Bose–Hubbard model on the two-leg ladder at filling 1

Each site of the infinite two-leg ladder holds any number of bosons, n = b†b. A site has 2 leg bonds and 1 rung bond.
H = −Σ_leg K_ij − 3 Σ_rung K_ij + Σ u_i, with K_ij = b_i†b_j + h.c. and u = 15n(n − 1).
Bound e, the lowest energy per site at mean density ⟨n⟩ = 1.

Bounds and percentage ranges are rounded outwards (lower ends down, upper ends up). Gaps and other percentages come from the printed numbers.

Anderson's bound writes H as a sum of overlapping cluster Hamiltonians h, each at least its lowest level. A chemical potential handles the density: replacing u by v = u − 2n shifts e by −2. Each h conserves N = Σ n, so small N can be diagonalized (levels at or near the minimum are rounded down, to certified floors). For the tail of large N, h is bounded by a sum of one-site floors, since ±K_ij ≤ n_i + n_j.
A leg bond has h = −K₁₂ + 0.2(v₁ + v₂). On |1, 1⟩, |2, 0⟩ (symmetrized) it is [−0.8, −2; −2, 5.2]. For N = 0…2 the lowest levels are 0, −1.4, −1.40556. For whole n the floor is 3n² − 4.4n ≥ 5n − 6.8 on each end, so h ≥ 5N − 13.6, which is at least 1.4 from N = 3 on.
A rung bond has 3 times the h of a leg bond.
So e ≥ 2 − 1.40556 + 1/2 × (−4.21668) ≥ −1.5139.

For the star of bonds around a site, let h be 0.76u − 9.97n at the centre, plus the mean of 0.05u + 0.05n − K over its 2 leg neighbours, plus 0.19u − 1.98n − 1.5K for its rung neighbour. For N = 0…8 the lowest levels are 0, −10.2893, −12.6247, −12.7573, −12.7559, −12.2058, −11.4334, −10.1983, −8.6861. For whole n the floor is 11.4n² − 23.87n ≥ 2n − 14.47 on the centre, 0.375n² − 0.85n ≥ 2n − 5.4 on each of 2 tips and 2.85n² − 6.33n ≥ 2n − 5.48 on one tip, so h ≥ 2N − 30.75, which is at least −12.75 from N = 9 on. The stars add up to H with u replaced by u − 11.9n, so e ≥ 11.9 − 12.7573 ≥ −0.8573.

Trial states bound e from above. The best Gutzwiller product of one-site states that was found has n = 1. On-site energy 0 and hopping 0 give e ≤ 0.0000. Products of clusters of 2 sites, holding all the rung bonds, give −0.5777. A pair gas starts from n = 1 everywhere, with energy 0. Exciting a bond to (|2, 0⟩ + |0, 2⟩)/√2 costs Δ = 30, with matrix element τ = 2 and 6 on leg and rung bonds. Let ψ be the square root of a distribution that excites disjoint bonds with weight y² each, y = 0.061 and 0.19. As ψ ≥ 0 and no off-diagonal element of H is positive, other hops can be dropped, and a bond that is excited with probability w adds at most w(Δ − 2τ/y). The monomer–dimer recursion gives w ≥ 0.0034322 and 0.034365. With 1 and 1/2 bonds per site that adds at most −0.6918, so e ≤ −0.6918. Matrix-product states of bond dimension 2, 4, 8 and 12 give −0.3782, −0.7276, −0.7440 and −0.7444.

In the table, a cluster's bonds first have equal weights within a class, each with its share of its ends. Then each u, n and bond gets its own weight. The chemical potential is optimized for every entry. Sectors up to the listed N are certified one by one, on symmetric states, which hold the lowest level by Perron–Frobenius. A double star is a bond and every bond that touches it. 'With all neighbours' adds every adjacent site, and all bonds among them. A ball of radius 2 has the sites within two steps of one, and their bonds. An asterisk means that the tail's floor is reached, so a higher N could do better. Gaps from the reweighted bounds to −0.7444 are relative to T = 1.51, the size of the hopping energy in the matrix-product state.
clusters | sites | N ≤ | states in the largest sector | e ≥ (equal) | e ≥ (reweighted) | gap | seconds
bonds | 2, 2 | 24 | 13 | −1.5139 | −1.5139 | 51% | 0.2
stars | 4 | 8 | 95 | −0.9660 | −0.8559* | 7.4% | 0.3
4-rings | 4 | 8 | 45 | −0.9008 | −0.9008 | 10% | 0.04
double stars | 6, 6 | 17 | 13167 | −0.9082 | −0.7848 | 2.7% | 12
two 4-rings on one bond | 6 | 11 | 1120 | −0.8215 | −0.7694 | 1.7% | 0.6
bonds with all neighbours | 6, 6 | 11 | 2184 | −0.8398 | −0.7706 | 1.7% | 2
balls of radius 2 | 8 | 17 | 173547 | −0.8181 | −0.7632* | 1.2% | 300
4-rings with all neighbours | 8 | 17 | 86526 | −0.7979 | −0.7510* | 0.44% | 56

For the 4-rings with all neighbours, leaving the weights of n, of u or of the bonds unoptimized gives −0.7817, −0.7905 or −0.7957. With all weights free, also making equivalent sites agree on every P(n) up to n = 4 gives −0.7501. Thus −0.7501 ≤ e ≤ −0.7444, and the Gutzwiller bound is too high by 49% to 50% of T.

With the hopping scaled by s, using reweighted two 4-rings on one bond:
s | e ≥ | Gutzwiller e ≤ | its largest |⟨b⟩|
1/4 | −0.0462 | 0.0000 | 0
1/2 | −0.1863 | 0.0000 | 0
3/4 | −0.4251 | 0.0000 | 0
5/4 | −1.2263 | −0.1622 | 0.52
3/2 | −1.7990 | −0.6209 | 0.67
2 | −3.2640 | −2.0128 | 0.80
As e is concave in s, the true hopping energy at s = 1 is at least (−1.2263 + 0.7444)/0.25 = −1.9276 and at most (−0.7444 + 0.4251)/0.25 = −1.2772.